Replacing the repulsion by a one-electron potential: a lower bound on the ground-state energy of Hg⁵³⁺

In Hg⁵³⁺, N = 27 electrons move around a fixed nucleus of charge Z = 80. In atomic units their nonrelativistic Hamiltonian is H = Σ h_i + Σ 1/r_ij, with h = −½∇² − Z/r and the second sum over the 351 pairs. We bound the ground-state energy E in the continuum, by a method that needs only a one-electron problem, however many electrons there are. The final bounds have been verified with all rounding errors included, and the other numbers are only computed. Proved bounds are rounded outwards, and the windows and percentages based on them come from the printed numbers. Some other working uses unrounded values, so its last digits may not match, and a number printed as zero may only be small.

The Hartree–Fock state 1s² 2s² 2p⁶ 3s² 3p⁶ 3d⁹ ²D gives E ≤ −16183.0. Let ρ be its spherically averaged density. Its repulsion, 2472.1, is the classical energy of ρ, 2705.9, less an exchange energy of 233.9, in which we include the electrons' interaction with themselves. Here it is by shells, with each pair's exchange divided equally.
shell | electrons | mean radius | mean of ρ | mean of ρ^(1/3) | exchange per electron
n = 1 | 2 | 0.0189 | 48538 | 32.6 | 28.0
n = 2 | 8 | 0.0702 | 4640 | 14.2 | 11.2
n = 3 | 17 | 0.173 | 809 | 7.10 | 5.18

Onsager's lemma
Smear each electron into a Gaussian charge, proportional to exp(−|x − r_i|²/a²), whose width a may depend on its distance from the nucleus. Two such charges, of widths a and a′, repel by erf(r/√(a² + a′²))/r, which is less than 1/r, and each has a self-energy of 1/(√(2π) a). Now take any fixed screening charge σ. The smeared electrons minus σ have a nonnegative Coulomb energy, and expanding that gives Σ 1/r_ij ≥ Σ U(r_i) − C. Here C is the Coulomb energy of σ, and U is a smeared electron's energy in the field of σ, less its self-energy. If σ is a sum of Gaussians on the nucleus, with charges q_k and widths b_k, then
U(r) = Σ q_k erf(r/√(a² + b_k²))/r − 1/(√(2π) a), and C = Σ_jk q_j q_k/√(π(b_j² + b_k²)).
So E is at least the sum of the N lowest levels of h + U, counted with spin (an electron with no bound level left goes to the edge of the continuum), less C.

The distance of this bound from the Hartree–Fock energy has three parts. The smearing costs each electron the amount by which U falls short of the potential of σ, where the Hartree–Fock state saves only its exchange energy. The mismatch is the Coulomb energy of ρ − σ. The relaxation is how far the lowest levels of h + U lie below its mean in the Hartree–Fock orbitals.

One width for all
For σ, take one Gaussian for each shell, with that shell's charge and with b = (√π/2) times its mean radius. That makes b = 0.017, 0.062 and 0.15. In a uniform density ρ, smearing costs an electron πρa² + 1/(√(2π) a), which is least at a = 0.399ρ^(−1/3), where it is 1.5ρ^(1/3). The mean of ρ over all the electrons is 5479, which suggests a = 0.023. The true density varies within that distance, so we try some larger widths too.
a | N/(√(2π) a) | cost of smearing | bound
0.023 | 468.3 | 618.5 | −16573.3
0.034 | 316.8 | 593.9 | −16548.4
0.05 | 215.4 | 701.2 | −16657.2
The best is a = 0.034. Its distance from the Hartree–Fock energy is 593.9 − 233.9 for the smearing, plus 4.4 for the mismatch and 1.0 for the relaxation.

A width that depends on position
The cost of smearing per electron is 72.7 for n = 1, 25.5 for n = 2 and 14.4 for n = 3. With the right width everywhere, 1.5ρ^(1/3) suggests 48.9, 21.3 and 10.6, or 449 in all. The width at one radius affects U only at that radius, so the best rule is simply to maximize U at each r.
r | σ(r) | 0.399σ^(−1/3) | best a | potential of σ | best U
0.019 | 27342 | 0.013 | 0.014 | 362 | 318
0.07 | 2413 | 0.030 | 0.030 | 249 | 229
0.17 | 254 | 0.063 | 0.060 | 148 | 138
We compare the best a with a straight line roughly matched to it, and with a flatter and a steeper line.
width | cost of smearing | bound
a = 0.0075 + 0.15r | 553.2 | −16506.9
a = 0.0075 + 0.3r | 451.9 | −16405.6
a = 0.0075 + 0.49r | 505.5 | −16459.3
the best at each r | 449.2 | −16402.9
We use the best width from now on. The distance from the Hartree–Fock energy is 449.2 − 233.9 for the smearing, plus 4.4 for the mismatch and 0.1 for the relaxation.

Improving the screening charge, step 1
The bound is stationary in σ when σ equals the smeared density of the electrons that fill the levels of h + U. That isn't the Hartree–Fock density, since U isn't the Hartree–Fock field, and the smearing spreads the charge. So we scan for a better σ, solving again for every try. We raise and lower each Gaussian's width and charge in turn, by three different amounts, and move two different amounts of charge each way between neighbouring Gaussians. Taking each change at its best amount, we list the two best changes and two others drawn at random. We make the best change if it gains at least 0.15% of the distance from the Hartree–Fock energy, and at least one unit in the bound's last printed digit. We also compare σ with the smeared density, though the scan doesn't use that comparison.
charge within a radius | 0.02 | 0.074 | 0.18 | 0.38
of σ | 1.36 | 8.01 | 20.02 | 26.91
of the smeared electrons | 1.17 | 7.59 | 18.88 | 26.51
Of the scan's 44 tries, these four include the best.
try | gain
move a charge of 0.5 from the width 0.017 to the width 0.062 | 1.06
lower the charge of the Gaussian of width 0.062 to 7.5 | 3.51
move a charge of 2 from the width 0.15 to the width 0.062 | −21.17
change the width 0.15 to 0.16 | 4.33
So we change the width 0.15 to 0.16. The bound is −16398.6. Its distance from the Hartree–Fock energy is 445.1 − 233.9 for the smearing, plus 3.7 for the mismatch and 0.5 for the relaxation.

Improving the screening charge, step 2
charge within a radius | 0.02 | 0.074 | 0.19 | 0.4
of σ | 1.36 | 7.79 | 19.85 | 26.90
of the smeared electrons | 1.17 | 7.63 | 19.83 | 26.67
Of the scan's 44 tries, these four include the best.
try | gain
change the width 0.017 to 0.016 | −1.00
change the width 0.017 to 0.02 | 0.90
lower the charge of the Gaussian of width 0.017 to 1.85 | 0.81
move a charge of 0.5 from the width 0.062 to the width 0.017 | −5.48
So we change the width 0.017 to 0.02. The bound is −16397.7. Its distance from the Hartree–Fock energy is 439.7 − 233.9 for the smearing, plus 8.1 for the mismatch and 0.6 for the relaxation.

Improving the screening charge, step 3
None of the scan's 44 tries raises the bound, so we keep σ as it is.

The proof
The screening charge has q = 2 with b = 0.02, q = 8 with b = 0.062 and q = 17 with b = 0.16, so C ≤ 2621.58. For a fixed width U falls with r, so its values on a fine grid give a step function below it. Counting the nodes of the radial equation for each l (Sturm) then proves these lower bounds on the levels, and that no other level is below the last of them.
level | electrons | Hartree–Fock orbital energy | level of h + U ≥
1s | 2 | −2890.77 | −2896.00
2s | 2 | −580.06 | −580.75
2p | 6 | −562.11 | −564.93
3s | 2 | −214.65 | −215.65
3p | 6 | −206.43 | −208.37
3d | 9 | −192.09 | −194.80
These sum to −13777.80 over the electrons. So −16399.4 ≤ E ≤ −16183.0. The window of 216.4 is 1.3% of the energy, and 0.93 times the exchange energy. The grid and the rounding account for 1.7 of it.

A second case, with the same method and notation
In Hg³⁷⁺, N = 43 electrons move around a fixed nucleus of charge Z = 80. In atomic units their nonrelativistic Hamiltonian is H = Σ h_i + Σ 1/r_ij, with h = −½∇² − Z/r and the second sum over the 903 pairs. We bound the ground-state energy E in the continuum, by a method that needs only a one-electron problem, however many electrons there are.

The Hartree–Fock state 1s² 2s² 2p⁶ 3s² 3p⁶ 3d¹⁰ 4s² 4p⁶ 4d⁷ ⁴F gives E ≤ −17613.0. Let ρ be its spherically averaged density. Its repulsion, 4056.4, is the classical energy of ρ, 4340.3, less an exchange energy of 283.9, in which we include the electrons' interaction with themselves. Here it is by shells, with each pair's exchange divided equally.
shell | electrons | mean radius | mean of ρ | mean of ρ^(1/3) | exchange per electron
n = 1 | 2 | 0.0189 | 48890 | 32.7 | 28.1
n = 2 | 8 | 0.0704 | 4765 | 14.4 | 11.5
n = 3 | 18 | 0.177 | 819 | 7.35 | 5.42
n = 4 | 15 | 0.395 | 239 | 3.56 | 2.53

One width for all
For σ, take one Gaussian for each shell, with that shell's charge and with b = (√π/2) times its mean radius. That makes b = 0.017, 0.062, 0.16 and 0.35. The mean of ρ over all the electrons is 3587, which suggests a = 0.026. The true density varies within that distance, so we try some larger widths too.
a | N/(√(2π) a) | cost of smearing | bound
0.026 | 659.8 | 850.1 | −18185.0
0.039 | 439.9 | 796.3 | −18131.8
0.057 | 301.0 | 917.0 | −18256.5
The best is a = 0.039. Its distance from the Hartree–Fock energy is 796.3 − 283.9 for the smearing, plus 4.6 for the mismatch and 1.7 for the relaxation.

A width that depends on position
The cost of smearing per electron is 80.9 for n = 1, 27.7 for n = 2, 13.6 for n = 3 and 11.2 for n = 4. With the right width everywhere, 1.5ρ^(1/3) suggests 49.0, 21.7, 11.0 and 5.35, or 550 in all.
r | σ(r) | 0.399σ^(−1/3) | best a | potential of σ | best U
0.019 | 27292 | 0.013 | 0.014 | 409 | 365
0.07 | 2397 | 0.030 | 0.030 | 297 | 277
0.18 | 272 | 0.062 | 0.060 | 189 | 179
0.4 | 18.5 | 0.15 | 0.13 | 104 | 99.3
We compare the best a with a straight line roughly matched to it, and with a flatter and a steeper line.
width | cost of smearing | bound
a = 0.0075 + 0.14r | 701.3 | −18036.3
a = 0.0075 + 0.29r | 551.7 | −17886.1
a = 0.0075 + 0.46r | 613.3 | −17948.1
the best at each r | 547.7 | −17882.1
We use the best width from now on. The distance from the Hartree–Fock energy is 547.7 − 283.9 for the smearing, plus 4.6 for the mismatch and 0.6 for the relaxation.

Improving the screening charge, step 1
charge within a radius | 0.02 | 0.074 | 0.19 | 0.42 | 0.88
of σ | 1.36 | 7.96 | 21.95 | 36.78 | 42.92
of the smeared electrons | 1.18 | 7.92 | 21.87 | 35.80 | 42.79
Of the scan's 60 tries, these four include the best.
try | gain
lower the charge of the Gaussian of width 0.017 to 1.85 | 0.78
raise the charge of the Gaussian of width 0.16 to 19.5 | −11.16
change the width 0.35 to 0.33 | −2.81
change the width 0.35 to 0.38 | 1.17
So we change the width 0.35 to 0.38. The bound is −17880.9. Its distance from the Hartree–Fock energy is 545.3 − 283.9 for the smearing, plus 5.1 for the mismatch and 1.4 for the relaxation.

Improving the screening charge, step 2
charge within a radius | 0.02 | 0.074 | 0.19 | 0.46 | 0.95
of σ | 1.36 | 7.94 | 21.65 | 36.95 | 42.91
of the smeared electrons | 1.18 | 7.94 | 21.96 | 37.48 | 42.90
Of the scan's 60 tries, these four include the best.
try | gain
change the width 0.017 to 0.02 | 0.71
lower the charge of the Gaussian of width 0.017 to 1.85 | 0.04
move a charge of 0.5 from the width 0.017 to the width 0.062 | −0.63
lower the charge of the Gaussian of width 0.062 to 7.5 | −2.00
So we change the width 0.017 to 0.02. The bound is −17880.2. Its distance from the Hartree–Fock energy is 539.9 − 283.9 for the smearing, plus 9.7 for the mismatch and 1.5 for the relaxation.

Improving the screening charge, step 3
The best of the scan's 60 tries is to change the width 0.02 to 0.019. It would gain only 0.04, so we keep σ as it is.

The proof
The screening charge has q = 2 with b = 0.02, q = 8 with b = 0.062, q = 18 with b = 0.16 and q = 15 with b = 0.38, so C ≤ 4191.22. For a fixed width U falls with r, so its values on a fine grid give a step function below it. Counting the nodes of the radial equation for each l (Sturm) then proves these lower bounds on the levels, and that no other level is below the last of them.
level | electrons | Hartree–Fock orbital energy | level of h + U ≥
1s | 2 | −2835.91 | −2844.57
2s | 2 | −528.24 | −530.76
2p | 6 | −509.65 | −514.55
3s | 2 | −169.36 | −170.95
3p | 6 | −160.68 | −163.16
3d | 10 | −144.77 | −148.32
4s | 2 | −74.71 | −76.02
4p | 6 | −70.67 | −72.50
4d | 7 | −63.79 | −66.03
These sum to −13691.27 over the electrons. So −17882.5 ≤ E ≤ −17613.0. The window of 269.5 is 1.5% of the energy, and 0.95 times the exchange energy. The grid and the rounding account for 2.3 of it.

A third case, with the same method and notation
In Hg⁺, N = 79 electrons move around a fixed nucleus of charge Z = 80. In atomic units their nonrelativistic Hamiltonian is H = Σ h_i + Σ 1/r_ij, with h = −½∇² − Z/r and the second sum over the 3081 pairs. We bound the ground-state energy E in the continuum, by a method that needs only a one-electron problem, however many electrons there are.

The Hartree–Fock state 1s² 2s² 2p⁶ 3s² 3p⁶ 3d¹⁰ 4s² 4p⁶ 4d¹⁰ 4f¹⁴ 5s² 5p⁶ 5d¹⁰ 6s ²S gives E ≤ −18408.7. Let ρ be its spherically averaged density. Its repulsion, 7009.6, is the classical energy of ρ, 7354.8, less an exchange energy of 345.2, in which we include the electrons' interaction with themselves. Here it is by shells, with each pair's exchange divided equally.
shell | electrons | mean radius | mean of ρ | mean of ρ^(1/3) | exchange per electron
n = 1 | 2 | 0.0189 | 48824 | 32.7 | 28.1
n = 2 | 8 | 0.0704 | 4755 | 14.4 | 11.5
n = 3 | 18 | 0.179 | 821 | 7.50 | 5.62
n = 4 | 32 | 0.457 | 132 | 3.50 | 2.51
n = 5 | 18 | 1.27 | 25.9 | 1.18 | 0.835
n = 6 | 1 | 3.00 | 5.33 | 0.304 | 0.210

One width for all
For σ, take one Gaussian for each shell, with that shell's charge and with b = (√π/2) times its mean radius. That makes b = 0.017, 0.062, 0.16, 0.4, 1.1 and 2.7. The mean of ρ over all the electrons is 1964, which suggests a = 0.032. The true density varies within that distance, so we try some larger widths too.
a | N/(√(2π) a) | cost of smearing | bound
0.032 | 984.9 | 1254.3 | −19335.1
0.048 | 656.6 | 1152.7 | −19232.8
0.07 | 450.2 | 1292.5 | −19376.6
The best is a = 0.048. Its distance from the Hartree–Fock energy is 1152.7 − 345.2 for the smearing, plus 4.9 for the mismatch and 11.7 for the relaxation.

A width that depends on position
The cost of smearing per electron is 95.8 for n = 1, 33.2 for n = 2, 13.4 for n = 3, 9.15 for n = 4, 8.46 for n = 5 and 8.33 for n = 6. With the right width everywhere, 1.5ρ^(1/3) suggests 49.0, 21.7, 11.2, 5.25, 1.77 and 0.456, or 674 in all.
r | σ(r) | 0.399σ^(−1/3) | best a | potential of σ | best U
0.019 | 27322 | 0.013 | 0.014 | 470 | 426
0.07 | 2426 | 0.030 | 0.030 | 358 | 338
0.18 | 300 | 0.060 | 0.059 | 248 | 238
0.46 | 26.2 | 0.13 | 0.13 | 141 | 137
1.3 | 0.610 | 0.47 | 0.43 | 59.1 | 57.8
3 | 0.00408 | 2.5 | 1.2 | 26.3 | 25.9
We compare the best a with a straight line roughly matched to it, and with a flatter and a steeper line.
width | cost of smearing | bound
a = 0.0075 + 0.16r | 807.0 | −18877.0
a = 0.0075 + 0.32r | 682.1 | −18751.0
a = 0.0075 + 0.52r | 899.4 | −18972.8
the best at each r | 675.0 | −18743.9
We use the best width from now on. The distance from the Hartree–Fock energy is 675.0 − 345.2 for the smearing, plus 4.9 for the mismatch and 0.5 for the relaxation.

Improving the screening charge, step 1
charge within a radius | 0.02 | 0.074 | 0.19 | 0.48 | 1.3 | 3.2 | 6.8
of σ | 1.36 | 8.01 | 22.76 | 47.87 | 70.43 | 78.56 | 78.99
of the smeared electrons | 1.18 | 7.88 | 22.38 | 47.32 | 70.60 | 78.48 | 78.99
Of the scan's 92 tries, these four include the best.
try | gain
lower the charge of the Gaussian of width 0.017 to 1.7 | 1.26
lower the charge of the Gaussian of width 0.062 to 7.5 | 0.92
change the width 0.16 to 0.15 | −6.71
raise the charge of the Gaussian of width 2.7 to 1.1 | −0.01
So we lower the charge of the Gaussian of width 0.017 to 1.7. The bound is −18742.6. Its distance from the Hartree–Fock energy is 669.1 − 345.2 for the smearing, plus 8.2 for the mismatch and 1.8 for the relaxation.

Improving the screening charge, step 2
The best of the scan's 92 tries is to change the width 0.062 to 0.058. It would gain only 0.20, so we keep σ as it is.

The proof
The screening charge has q = 1.7 with b = 0.017, q = 8 with b = 0.062, q = 18 with b = 0.16, q = 32 with b = 0.4, q = 18 with b = 1.1 and q = 1 with b = 2.7, so C ≤ 7297.10. For a fixed width U falls with r, so its values on a fine grid give a step function below it. Counting the nodes of the radial equation for each l (Sturm) then proves these lower bounds on the levels, and that no other level is below the last of them.
level | electrons | Hartree–Fock orbital energy | level of h + U ≥
1s | 2 | −2778.97 | −2786.50
2s | 2 | −471.03 | −470.98
2p | 6 | −452.47 | −455.32
3s | 2 | −113.43 | −112.31
3p | 6 | −104.63 | −104.36
3d | 10 | −88.44 | −88.84
4s | 2 | −25.86 | −25.41
4p | 6 | −21.99 | −21.86
4d | 10 | −14.90 | −15.13
4f | 14 | −5.30 | −5.93
5s | 2 | −4.47 | −4.68
5p | 6 | −3.14 | −3.47
5d | 10 | −1.01 | −1.49
6s | 1 | −0.53 | −0.85
These sum to −11448.29 over the electrons. So −18745.4 ≤ E ≤ −18408.7. The window of 336.7 is 1.8% of the energy, and 0.98 times the exchange energy. The grid and the rounding account for 2.8 of it.

A fourth case, with the same method and notation
In the mercury atom, N = 80 electrons move around a fixed nucleus of charge Z = 80. In atomic units their nonrelativistic Hamiltonian is H = Σ h_i + Σ 1/r_ij, with h = −½∇² − Z/r and the second sum over the 3160 pairs. We bound the ground-state energy E in the continuum, by a method that needs only a one-electron problem, however many electrons there are.

The Hartree–Fock state 1s² 2s² 2p⁶ 3s² 3p⁶ 3d¹⁰ 4s² 4p⁶ 4d¹⁰ 4f¹⁴ 5s² 5p⁶ 5d¹⁰ 6s² ¹S gives E ≤ −18408.9. Let ρ be its spherically averaged density. Its repulsion, 7032.6, is the classical energy of ρ, 7377.9, less an exchange energy of 345.3, in which we include the electrons' interaction with themselves. Here it is by shells, with each pair's exchange divided equally.
shell | electrons | mean radius | mean of ρ | mean of ρ^(1/3) | exchange per electron
n = 1 | 2 | 0.0189 | 48825 | 32.7 | 28.1
n = 2 | 8 | 0.0704 | 4755 | 14.4 | 11.5
n = 3 | 18 | 0.179 | 821 | 7.50 | 5.62
n = 4 | 32 | 0.457 | 132 | 3.50 | 2.51
n = 5 | 18 | 1.27 | 25.9 | 1.18 | 0.833
n = 6 | 2 | 3.33 | 4.17 | 0.281 | 0.185

One width for all
For σ, take one Gaussian for each shell, with that shell's charge and with b = (√π/2) times its mean radius. That makes b = 0.017, 0.062, 0.16, 0.4, 1.1 and 2.9. The mean of ρ over all the electrons is 1940, which suggests a = 0.032. The true density varies within that distance, so we try some larger widths too.
a | N/(√(2π) a) | cost of smearing | bound
0.032 | 997.4 | 1266.8 | −19350.2
0.048 | 664.9 | 1161.0 | −19243.8
0.07 | 455.9 | 1298.2 | −19384.9
The best is a = 0.048. Its distance from the Hartree–Fock energy is 1161.0 − 345.3 for the smearing, plus 4.9 for the mismatch and 14.2 for the relaxation.

A width that depends on position
The cost of smearing per electron is 95.8 for n = 1, 33.2 for n = 2, 13.4 for n = 3, 9.15 for n = 4, 8.46 for n = 5 and 8.33 for n = 6. With the right width everywhere, 1.5ρ^(1/3) suggests 49.0, 21.7, 11.2, 5.25, 1.77 and 0.422, or 675 in all.
r | σ(r) | 0.399σ^(−1/3) | best a | potential of σ | best U
0.019 | 27322 | 0.013 | 0.014 | 470 | 427
0.07 | 2426 | 0.030 | 0.030 | 358 | 338
0.18 | 300 | 0.060 | 0.059 | 248 | 238
0.46 | 26.2 | 0.13 | 0.13 | 141 | 137
1.3 | 0.615 | 0.47 | 0.43 | 59.4 | 58.1
3.3 | 0.00433 | 2.4 | 1.3 | 24.2 | 23.8
We compare the best a with a straight line roughly matched to it, and with a flatter and a steeper line.
width | cost of smearing | bound
a = 0.0075 + 0.16r | 807.7 | −18878.0
a = 0.0075 + 0.32r | 682.6 | −18751.6
a = 0.0075 + 0.52r | 900.1 | −18973.8
the best at each r | 675.4 | −18744.5
We use the best width from now on. The distance from the Hartree–Fock energy is 675.4 − 345.3 for the smearing, plus 4.9 for the mismatch and 0.5 for the relaxation.

Improving the screening charge, step 1
charge within a radius | 0.02 | 0.074 | 0.19 | 0.48 | 1.3 | 3.5 | 7.2
of σ | 1.36 | 8.01 | 22.76 | 47.87 | 70.47 | 79.19 | 79.99
of the smeared electrons | 1.18 | 7.88 | 22.38 | 47.32 | 70.57 | 79.29 | 79.98
Of the scan's 92 tries, these four include the best.
try | gain
lower the charge of the Gaussian of width 0.017 to 1.7 | 1.26
move a charge of 0.5 from the width 0.017 to the width 0.062 | −0.08
lower the charge of the Gaussian of width 0.062 to 7.5 | 0.92
lower the charge of the Gaussian of width 0.16 to 16.5 | −4.39
So we lower the charge of the Gaussian of width 0.017 to 1.7. The bound is −18743.2. Its distance from the Hartree–Fock energy is 669.5 − 345.3 for the smearing, plus 8.2 for the mismatch and 1.8 for the relaxation.

Improving the screening charge, step 2
The best of the scan's 92 tries is to change the width 0.062 to 0.058. It would gain only 0.20, so we keep σ as it is.

The proof
The screening charge has q = 1.7 with b = 0.017, q = 8 with b = 0.062, q = 18 with b = 0.16, q = 32 with b = 0.4, q = 18 with b = 1.1 and q = 2 with b = 2.9, so C ≤ 7325.04. For a fixed width U falls with r, so its values on a fine grid give a step function below it. Counting the nodes of the radial equation for each l (Sturm) then proves these lower bounds on the levels, and that no other level is below the last of them.
level | electrons | Hartree–Fock orbital energy | level of h + U ≥
1s | 2 | −2778.68 | −2786.14
2s | 2 | −470.74 | −470.62
2p | 6 | −452.18 | −454.96
3s | 2 | −113.14 | −111.95
3p | 6 | −104.34 | −104.00
3d | 10 | −88.15 | −88.48
4s | 2 | −25.57 | −25.04
4p | 6 | −21.70 | −21.49
4d | 10 | −14.61 | −14.76
4f | 14 | −5.01 | −5.58
5s | 2 | −4.18 | −4.33
5p | 6 | −2.85 | −3.13
5d | 10 | −0.71 | −1.15
6s | 2 | −0.26 | −0.56
These sum to −11420.78 over the electrons. So −18745.9 ≤ E ≤ −18408.9. The window of 337.0 is 1.8% of the energy, and 0.98 times the exchange energy. The grid and the rounding account for 2.7 of it.